Limits on short-range order in an alloy on the bcc lattice

The infinite bcc lattice consists of the integer points (x, y, z) with all three coordinates even or all odd, with metric R² = x² + y² + z². A fraction θ of the sites hold solute atoms (n = 1), and the rest host atoms (n = 0). Each symmetry class of pairs has a mean P = ⟨nᵢnⱼ⟩ and a Warren–Cowley parameter α = (P − θ²)/(θ − θ²).

class | R² | example | pairs per site
1 | 3 | (0,0,0) to (1,1,1) | 4
2 | 4 | (0,0,0) to (2,0,0) | 3
3 | 8 | (0,0,0) to (2,2,0) | 6

Bound α₃ from both sides, over all arrangements with (θ, α₁, α₂) = (1/5, −0.15, 0.6), (1/6, 0.3, 0.5), (1/3, 0.1, −0.05), (1/2, −0.6, 0.2), (1/4, −0.3, 0.1), (1/3, 0.8, 0.7), (1/5, 0.15, 0.1), (1/4, −0.15, −0.15) or (1/3, −0.35, −0.05).

An inequality that holds in every state of a small cluster can be averaged over all the cluster's symmetry images. That makes it a linear constraint on the moments (θ, P₁, P₂, P₃) in any configuration, periodic or not. Below, a, b, c, … are the values on a cluster's sites, in order, and brackets give the classes of their pairs. Coexisting domains of periodic structures attain any weighted mean of their moments.

For (1/5, −0.15, 0.6), P = (1 + 4α)/25.
Trivially P₁ ≥ 0, so α₁ ≥ −1/4. Let I be solute atoms only at (0,0,0), (2,2,0), (−1,3,1), (0,−2,2), (−2,0,2), (1,1,3), with periods (4,4,0), (4,0,4), (0,4,4) (32-site cell, space group Fd-3m), with moments (3/16, 0, 0, 1/16). Let II be solute atoms only where x ≡ 0 mod 2 (2-site cell, B2 order), with moments (1/2, 0, 1/2, 1/2). The mixture (24/25) I + (1/25) II attains it.
On the pair a (0,0,0), b (1,1,1) [in class 1], L₁ = ⟨a(1−b)⟩ = θ − P₁ ≥ 0.
P₁ = θ − L₁ ≤ 1/5, so α₁ ≤ 1. Let III be the pure host, with moments (0, 0, 0, 0). Let IV be the pure solute, with moments (1, 1, 1, 1). The mixture (4/5) III + (1/5) IV attains it.

Now fix α₁ = −0.15, so that P₁ = 2/125.
Trivially P₂ ≥ 0, so α₂ ≥ −1/4. Let V be solute atoms only where x + y + z ≡ 0, 1 mod 4 (4-site cell, B32 order), with moments (1/2, 1/4, 0, 1/2). The mixture (1/25) III + (112/125) I + (8/125) V attains it.
On (0,0,0), (2,0,0) [in class 2], L₂ = ⟨b(1−a)⟩ = θ − P₂ ≥ 0.
P₂ = θ − L₂ ≤ 1/5, so α₂ ≤ 1. The mixture (77/125) III + (46/125) II + (2/125) IV attains it.

Now fix α₂ = 0.6, so that P₁ = 2/125 and P₂ = 17/125.
On the right triangle a (0,0,0), b (2,0,0), c (0,2,0) [ab, ac in class 2; bc in 3], the integer N = b+c−a has ⟨N⟩ = θ and ⟨N²⟩ = 3θ − 4P₂ + 2P₃, so N(N−1) ≥ 0 gives L₃ = θ − 2P₂ + P₃ ≥ 0.
P₃ = 2P₂ + L₃ − θ ≥ 9/125, so α₃ ≥ 1/5. Let VI be solute atoms only where z ≡ 0 mod 3 (3-site cell, C11b order), with moments (1/3, 0, 2/9, 1/9). Let VII be solute atoms only where z ≡ 0, 1 mod 4 (4-site cell, B11 order), with moments (1/2, 1/4, 1/3, 1/6). The mixture (11/25) III + (12/25) VI + (2/125) II + (8/125) VII attains it.
On (0,0,0), (2,2,0) [in class 3], L₄ = ⟨b(1−a)⟩ = θ − P₃ ≥ 0.
P₃ = θ − L₄ ≤ 1/5, so α₃ ≤ 1. Let VIII be solute atoms only where x + y + z ≡ 0 mod 4 (4-site cell, D0₃ order), with moments (1/4, 0, 0, 1/4). The mixture (67/125) III + (16/125) VIII + (34/125) II + (8/125) V attains it. These bounds on α₃ span 64% of a lone pair's range, −1/4 to 1. They rule out α₃ = 0.

For (1/6, 0.3, 0.5), P = (1 + 5α)/36, so P₁ = 5/72 and P₂ = 7/72.
On the tetrahedron a (0,0,0), b (2,0,0), c (0,2,0), d (0,0,2) [ab, ac, ad in 2; bc, bd, cd in 3], N = b+c+d−a has ⟨N⟩ = 2θ and ⟨N²⟩ = 4θ − 6P₂ + 6P₃, so N(N−1) ≥ 0 gives L₅ = θ − 3P₂ + 3P₃ ≥ 0.
P₃ = (3P₂ + L₅ − θ)/3 ≥ 1/24, so α₃ ≥ 1/10. Let IX be solute atoms only at (0,0,0), (1,3,1), with periods (2,0,0), (0,4,0), (0,0,4) (8-site cell, space group Cmcm), with moments (1/4, 1/16, 1/12, 0). The mixture (83/144) III + (1/6) IX + (1/48) VI + (17/72) VII attains it.
P₃ = θ − L₄ ≤ 1/6, so α₃ ≤ 1. The mixture (101/144) III + (1/8) II + (5/36) V + (5/144) IV attains it. These bounds on α₃ span 75% of a lone pair's range, −1/5 to 1. They rule out α₃ = 0.

For (1/3, 0.1, −0.05), P = (1 + 2α)/9, so P₁ = 2/15 and P₂ = 1/10.
On the regular tetrahedron a (0,0,0), b (2,2,0), c (2,0,2), d (0,2,2) [all pairs in class 3], N = a+b+c+d has ⟨N⟩ = 4θ and ⟨N²⟩ = 4θ + 12P₃, so (N−1)(N−2) ≥ 0 gives L₆ = 1 − 4θ + 6P₃ ≥ 0.
P₃ = (4θ + L₆ − 1)/6 ≥ 1/18, so α₃ ≥ −1/4. Let X be solute atoms only at (0,0,0), with periods (1,1,1), (−1,3,−1), (−1,−1,3) (4-site cell, space group R-3m), with moments (1/4, 1/16, 0, 0). Let XI be solute atoms only where x − z ≡ 0 mod 3 (3-site cell, space group Fmmm), with moments (1/3, 1/6, 1/9, 1/18). Let XII be solute atoms only where x − z ≡ 0 mod 4 (2-site cell, space group Cmmm), with moments (1/2, 1/4, 1/6, 1/6). The mixture (2/15) X + (2/5) IX + (1/5) XI + (4/15) XII attains it.
P₃ = θ − L₄ ≤ 1/3, so α₃ ≤ 1. The mixture (7/20) III + (1/6) II + (7/15) V + (1/60) IV attains it. These bounds on α₃ span 83% of a lone pair's range, −1/2 to 1.

For (1/2, −0.6, 0.2), P = (1 + α)/4, so P₁ = 1/10 and P₂ = 3/10.
On a (1,1,−1), b (0,0,0), c (2,0,0), d (0,2,0), e (1,1,1) [ab, ac, ad, be, ce, de in 1; ae, bc, bd in 2; cd in 3], N = a+b+c+d+e has ⟨N⟩ = 5θ and ⟨N²⟩ = 5θ + 12P₁ + 6P₂ + 2P₃, so (N−2)(N−3) ≥ 0 gives L₇ = 3 − 10θ + 6P₁ + 3P₂ + P₃ ≥ 0.
P₃ = 10θ + L₇ − 3 − 6P₁ − 3P₂ ≥ 1/2, so α₃ ≥ 1. The mixture (3/5) II + (2/5) V attains it.
P₃ = θ − L₄ ≤ 1/2, so α₃ ≤ 1. The mixture (3/5) II + (2/5) V attains it. That forces α₃ = 1.

For (1/4, −0.3, 0.1), P = (1 + 3α)/16, so P₁ = 1/160 and P₂ = 13/160.
On the centred tetrahedron a (0,0,0), b (2,2,0), c (1,1,1), d (2,0,2), e (0,2,2) [ac, bc, cd, ce in 1; ab, ad, ae, bd, be, de in 3], N = a+b+c+d+e has ⟨N⟩ = 5θ and ⟨N²⟩ = 5θ + 8P₁ + 12P₃, so (N−1)(N−2) ≥ 0 gives L₈ = 1 − 5θ + 4P₁ + 6P₃ ≥ 0.
P₃ = (5θ + L₈ − 1 − 4P₁)/6 ≥ 3/80, so α₃ ≥ −2/15. Let XIII be solute atoms only where 2x + z ≡ 0 mod 5 (5-site cell, space group I4/m), with moments (1/5, 0, 1/15, 0). Let XIV be solute atoms only where 3x − z ≡ 0 mod 8 (4-site cell, space group Immm), with moments (1/4, 0, 1/12, 1/24). The mixture (3/32) XIII + (3/4) XIV + (1/10) X + (9/160) VI attains it.
P₃ = θ − L₄ ≤ 1/4, so α₃ ≤ 1. The mixture (3/16) III + (5/8) VIII + (13/80) II + (1/40) V attains it. These bounds on α₃ span 85% of a lone pair's range, −1/3 to 1.

For (1/3, 0.8, 0.7), P = (1 + 2α)/9, so P₁ = 13/45 and P₂ = 4/15.
On the sites of L₇, N = b+c+d−a−e has ⟨N⟩ = θ and ⟨N²⟩ = 5θ − 12P₁ + 6P₂ + 2P₃, so N(N−1) ≥ 0 gives L₉ = 2θ − 6P₁ + 3P₂ + P₃ ≥ 0.
P₃ = 6P₁ + L₉ − 2θ − 3P₂ ≥ 4/15, so α₃ ≥ 7/10. Let XV be solute atoms only where x − z ≡ 0, 2 mod 8 (4-site cell, space group Cmme), with moments (1/2, 3/8, 1/3, 1/4). The mixture (23/45) III + (2/45) V + (4/15) XV + (8/45) IV attains it.
P₃ = θ − L₄ ≤ 1/3, so α₃ ≤ 1. The mixture (53/90) III + (1/45) II + (2/15) V + (23/90) IV attains it. These bounds on α₃ span 20% of a lone pair's range, −1/2 to 1. They rule out α₃ = 0.

For (1/5, 0.15, 0.1), P = (1 + 4α)/25, so P₁ = 8/125 and P₂ = 7/125.
On the sites of L₈, N = a+b−c+d+e has ⟨N⟩ = 3θ and ⟨N²⟩ = 5θ − 8P₁ + 12P₃, so N(N−1) ≥ 0 gives L₁₀ = θ − 4P₁ + 6P₃ ≥ 0.
P₃ = (4P₁ + L₁₀ − θ)/6 ≥ 7/750, so α₃ ≥ −23/120. The mixture (32/125) III + (16/125) X + (56/125) IX + (21/125) XI attains it.
P₃ = θ − L₄ ≤ 1/5, so α₃ ≤ 1. The mixture (71/125) III + (8/125) VIII + (14/125) II + (32/125) V attains it. These bounds on α₃ span 95% of a lone pair's range, −1/4 to 1.

For (1/4, −0.15, −0.15), P = (1 + 3α)/16, so P₁ = 11/320 and P₂ = 11/320.
On the octahedron a (1,1,−1), b (0,0,0), c (2,0,0), d (0,2,0), e (2,2,0), f (1,1,1) [ab, ac, ad, ae, bf, cf, df, ef in 1; af, bc, bd, ce, de in 2; be, cd in 3], N = a+b+c+d+e+f has ⟨N⟩ = 6θ and ⟨N²⟩ = 6θ + 16P₁ + 10P₂ + 4P₃, so (N−1)(N−2) ≥ 0 gives L₁₁ = 1 − 6θ + 8P₁ + 5P₂ + 2P₃ ≥ 0.
P₃ = (6θ + L₁₁ − 1 − 8P₁ − 5P₂)/2 ≥ 17/640, so α₃ ≥ −23/120. The mixture (3/80) VIII + (33/80) XIV + (11/20) X attains it.
P₃ = θ − L₄ ≤ 1/4, so α₃ ≤ 1. The mixture (33/160) III + (47/80) VIII + (11/160) II + (11/80) V attains it. These bounds on α₃ span 89% of a lone pair's range, −1/3 to 1.

For (1/3, −0.35, −0.05), P = (1 + 2α)/9, so P₁ = 1/30 and P₂ = 1/10.
On the octahedron a (1,1,−1), b (0,0,0), c (2,0,0), d (0,2,0), e (2,2,0), f (1,1,1), add these lines, whose means follow the arrows:
  −2(b + c + d + e) − 3(a + f) → −14θ
  2(ab + ac + ad + ae + bf + cf + df + ef) → 16P₁
  3af + bc + bd + ce + de → 7P₂
  be + cd → 2P₃
Over 2⁶ states the least sum is −3, so L₁₂ = 3 − 14θ + 16P₁ + 7P₂ + 2P₃ ≥ 0.
P₃ = (14θ + L₁₂ − 3 − 16P₁ − 7P₂)/2 ≥ 13/60, so α₃ ≥ 19/40. Let XVI be solute atoms only where x + y + z ≡ 0 mod 3 (3-site cell, space group P-3m1), with moments (1/3, 1/12, 0, 1/6). Let XVII be solute atoms only where x + y + z ≡ 0, 2 mod 5 (5-site cell, space group R-3m), with moments (2/5, 1/20, 1/5, 1/5). The mixture (2/5) VIII + (1/10) XVI + (1/2) XVII attains it.
P₃ = θ − L₄ ≤ 1/3, so α₃ ≤ 1. The mixture (2/3) VIII + (1/5) II + (2/15) V attains it. These bounds on α₃ span 35% of a lone pair's range, −1/2 to 1. They rule out α₃ = 0.

The searches whose results were kept took 0.1 s, with candidate clusters and inequalities already listed.